Temple and Schur bounds for Fe₄ as a butterfly

All 4 sites are Fe³⁺ (s = 5/2). H = Σ J Sᵢ·Sⱼ over 5 bonds (model values, cm⁻¹):
J = 22 on 1–4
J = 20 on 1–2, 1–3, 2–4
J = 15 on 2–3
Bound E(S), the lowest energy of total spin S, and find the ground state's spin.

Bounds are rounded outwards (lower ones down, upper ones up), and the terms of Schur's sum are rounded up. Errors and differences come from the printed numbers.

With S(…) summing spins, H is H₀ = 20 S₁·S(3,4) + 20 S(1,3,4)·S₂ plus V = 2 S₁·S₄ − 5 S₂·S₃. If S(3,4) and S(1,3,4) have spins a and b, H₀ has Kambe's levels ε = −10 a(a+1) + 10 S(S+1) − 175. Piece by piece,
  2 S₁·S₄ ≥ −2×(5/2)×(5/2 + 1) = −17.5
  −5 S₂·S₃ ≥ −5×(5/2)×(5/2) = −31.25
So V ≥ −17.5 − 31.25 = −48.75.

By Weyl, a sector's nth level is at least its nth ε − 48.75; ρ is this bound for n = 2. Its first Kambe state has ⟨H⟩ = η ≥ E, where each bond of V adds J × projection factors × the dot product of the groups it joins. V's squared elements w to other states follow from 6j symbols, and only nonzero ones are listed. Temple gives E ≥ η − Σw/(ρ − η) if η < ρ. The Schur complement gives E ≥ L if L < ρ and Σ w/(ε − 48.75 − L) ≤ η − L.

S = 0, 6 multiplets: (a, b) = (5, 5/2) at ε = −475, (4, 5/2) at −375, (3, 5/2) at −295, (2, 5/2) at −235, …
  η = −475 + 2×(1/2)×(−15) − 5×(6/7)×(−35/4) = −452.5, and ρ = −423.75.
  To (4, 5/2) at −375: w = (2 − 5)²×275/144 = 17.1875
  Temple: E ≥ −452.5 − 17.1875/28.75 ≥ −453.098.
  Schur: L = −453.086 works, as 17.1875/29.336 ≤ 0.585885 ≤ 0.586.

S = 1, 15 multiplets: (a, b) = (5, 5/2) at ε = −455, (5, 7/2) at −455, (4, 3/2) at −355, (4, 5/2) at −355, …
  η = −455 + 2×(1/2)×(−15) − 5×(6/7)×(−31/4) = −6115/14, between −436.7858 and −436.7857. The lowest ε is degenerate, so Weyl's E ≥ −503.75 stands.

S = 2, 21 multiplets: (a, b) = (5, 5/2) at ε = −415, (5, 7/2) at −415, (5, 9/2) at −415, (4, 3/2) at −315, …
  η = −415 + 2×(1/2)×(−15) − 5×(6/7)×(−23/4) = −5675/14, between −405.3572 and −405.3571. The lowest ε is degenerate, so Weyl's E ≥ −463.75 stands.

Diagonalization certifies −452.686129 ≤ E(0) ≤ −452.686128. Errors from that upper end, relative to η − E ≈ −452.5 + 452.686128 = 0.186128, with Schur and Ritz keeping the lowest Kambe states exactly:
  Weyl: ≥ −523.75 (38180%)
  Temple: ≥ −453.098 (221%)
  1 state: ≥ −453.086 (215%), ≤ −452.5 (100%)
  2 states: ≥ −452.68650 (0.20%), ≤ −452.68543 (0.38%)
  3 states: ≥ −452.686129 (<0.01%), ≤ −452.686126 (<0.01%)
With the true second level, about −360.5876, in place of ρ, Temple's formula would give −452.5 − 17.1875/91.9124 ≈ −452.68700, an error of 0.47%.

For other spins Weyl gives E(3) ≥ −403.75 from (5, 5/2), E(4) ≥ −323.75 from (5, 5/2), E(5) ≥ −223.75 from (5, 5/2), and no less for the rest. That leaves S = 0, 1 and 2 open. With every sector diagonalized, E(0) ≤ −452.686128 and any other spin has E ≥ −440.423, so 0 is lowest, by at least 12.263128 cm⁻¹.